An off-centre donor in a parabolic dot

The confinement has ω_x = 1, ω_y = 1 and ω_z = 1. In effective atomic units and without spin, H = ½p² + ½x² + ½y² + ½(z − 3)² − 1/r. Enclose E, the lowest level with L_z = m = 0, in the 3D continuum.

Bounds, including intermediate ones, are rounded outwards (lower ones down, upper ones up), and each ε up to which W ≥ 0 is proved is rounded down. Gaps and percentages come from the printed numbers.

Expanded, H = H₀ − 1/r with H₀ = ½p² + ½ρ² + ½z² − 3z + 4.5, where ρ² = x² + y². Its transverse frequency is 1. Its spectrum in the sector starts at E₀ = 1 + 0.5·1 = 1.5.

Dropping the harmonic terms leaves the Coulomb level n = 1, so E ≥ −1/2. Giving 0.315p² to the attraction puts its level n = 1 at −0.5/0.63. Then H₀ − 0.315p² starts at 1.5·√0.37 ≥ 0.9124. Together, E ≥ 0.1187. From above, the trial function e^(−λr) with nℓ = 1s has ⟨H⟩ = 0.5λ² − λ + 4.5 + 1.5/λ², and λ = 1.7 gives E ≤ 4.7641.

To prove E ≥ ε, show that H − ε has no negative eigenvalue. For a share t of the kinetic energy, write H − ε = [t(p² + λ²)/2 − 1/r] + W. The bracket is diagonal in the Sturmians, which are Coulomb functions with the common exponent λ and ⟨1/r⟩ = 1. Its entries are tλn − 1, with n = radial nodes + ℓ + 1, so only the first few are negative. If W ≥ 0, then W ≥ WP(PWP)⁻¹PW for any projector P (Aronszajn), and with P on a few Sturmians that leaves a finite matrix. For one function φ, with w = ⟨s, Wφ⟩ on each Sturmian s, the determinant changes sign, so that one negative eigenvalue is lifted, if ⟨φ, Wφ⟩ + Σw²/(tλn − 1) < 0. Sturmians left out of a table have w = 0.

Take t = 0.26, λ = 2.2 and ε = 0.66. Then H₀ − 0.13p² starts at 1.5·√0.74 ≥ 1.2903. That is at least ε + tλ²/2 = 1.2892, so W ≥ 0. For the single Sturmian φ with nℓ = 1s,
  Wφ = [1.628/r + 1.42 + ½ρ² + ½z² − 3z]φ.
The table has each operator's element between s and φ at λ = 1. By scaling, w is their sum with the weights 1.42/2.2 ≈ 0.64545, 0.5/2.2³ ≈ 0.046957, 0.5/2.2³ ≈ 0.046957 and −3/2.2² ≈ −0.61983, plus 1.628 for s = φ.
s (nℓ) | overlap | ρ² | z² | z | w | tλn − 1 | w²/(tλn − 1)
1s | 1 | 2 | 1 | 0 | 2.414 | −0.428 | −13.62
2s | −√2/2 | −3√2 | −3√2/2 | 0 | −0.7552 | 0.144 | 3.961
2p | 0 | 0 | 0 | √2 | −0.8766 | 0.144 | 5.336
3s | 0 | 2√3 | √3 | 0 | 0.2440 | 0.716 | 0.08315
3p | 0 | 0 | 0 | −√2/2 | 0.4383 | 0.716 | 0.2683
3d | 0 | −√6 | √6 | 0 | 0 | 0.716 | 0
4s | 0 | −1 | −1/2 | 0 | −0.07044 | 1.288 | 0.0039
4d | 0 | 1 | −1 | 0 | 0 | 1.288 | 0
The last column and ⟨φ, Wφ⟩ = 2.414 add up to −1.6 < 0. That lifts the bracket's only negative entry, so E ≥ 0.66.

Now P takes all Sturmians with n ≤ N. The upper bound is Rayleigh–Ritz's in the same shells, with its own λ, and both are checked in interval arithmetic.
N | functions | λ | t | lower | upper | gap/binding | seconds, given λ
1 | 1 | 2.2 | 0.26 | 0.66 | 4.8 | 12 | 0.02
2 | 3 | 2.1 | 0.18 | 0.96 | 3.2 | 6.6 | 0.01
3 | 6 | 2 | 0.15 | 1.08 | 2.3 | 3.6 | 0.01
5 | 15 | 2 | 0.129 | 1.141 | 1.44 | 0.88 | 0.02
7 | 28 | 2.5 | 0.0883 | 1.1563 | 1.223 | 0.20 | 0.02
10 | 55 | 2.5 | 0.08764 | 1.15885 | 1.1627 | 0.011 | 0.06
14 | 105 | 3 | 0.06479 | 1.159038 | 1.159105 | 2.0e-4 | 0.1
20 | 210 | 5 | 0.02572 | 1.1590475 | 1.15905102 | 1.0e-5 | 0.4
28 | 406 | 5 | 0.025 | 1.15905096391 | 1.15905096407 | 4.7e-10 | 0.5
The binding energy obeys 0.34094903593 ≤ E₀ − E ≤ 0.34094903609, and relative gaps use its lower end. The earlier lower bounds fall short of the best upper one by 487% (free atom), 305% (shared kinetic energy) and 146% (one-function projection).

Keeping only the lowest angular momenta, at N = 20 and the same λ, with t searched afresh:
max ℓ | its weight in ψ at N = 28 (uncertified) | lower | upper
0 | 0.1196 | 0.1 | 4.7
1 | 0.2718 | 0.61 | 3.2
2 | 0.2697 | 0.82 | 2.11
3 | 0.1828 | 0.95 | 1.60
4 | 0.0952 | 1.04 | 1.35

At N = 20 and λ = 5, a small t leaves more Sturmians with tλn < 1, and a large t makes W ≥ 0 fail sooner:
t | 1/(tλ) | W ≥ 0 is proved up to ε = | lower
0.003 | 66.7 | 1.4602 | none found
0.006 | 33.3 | 1.4204 | none found
0.01 | 20.0 | 1.3674 | 1.15890
0.02572 | 7.78 | 1.15908 | 1.1590475
0.051 | 3.92 | 0.8237 | 0.823

The best Ritz function's moments (uncertified), with the first trial's in brackets, are ⟨1/r⟩ ≈ 0.350 (1.70), ⟨ρ²⟩ ≈ 0.979 (0.692), ⟨z²⟩ ≈ 8.80 (0.346) and ⟨z⟩ ≈ 2.88 (0).

Other levels, bounded the same way:
sector | level | lower | upper | level − E ≥ | ≤
m = 1 | 1 | 2.18007 | 2.18008 | 1.02101 | 1.02103
m = 2 | 1 | 3.19689 | 3.19690 | 2.03783 | 2.03785

The sector's lowest level of H + gz is concave in g, and its slope is the mean ⟨z⟩. So the chords between lower bounds at ±g and E ≤ 1.15905096407 enclose that mean.
g | lower at g | lower at −g | mean ≥ | ≤
0.9 | 3.27637701338 | −1.86378650260 | 2.3 | 3.4
0.09 | 1.41351570215 | 0.89568715735 | 2.827 | 2.927
0.009 | 1.18489953341 | 1.13311341832 | 2.8720 | 2.8820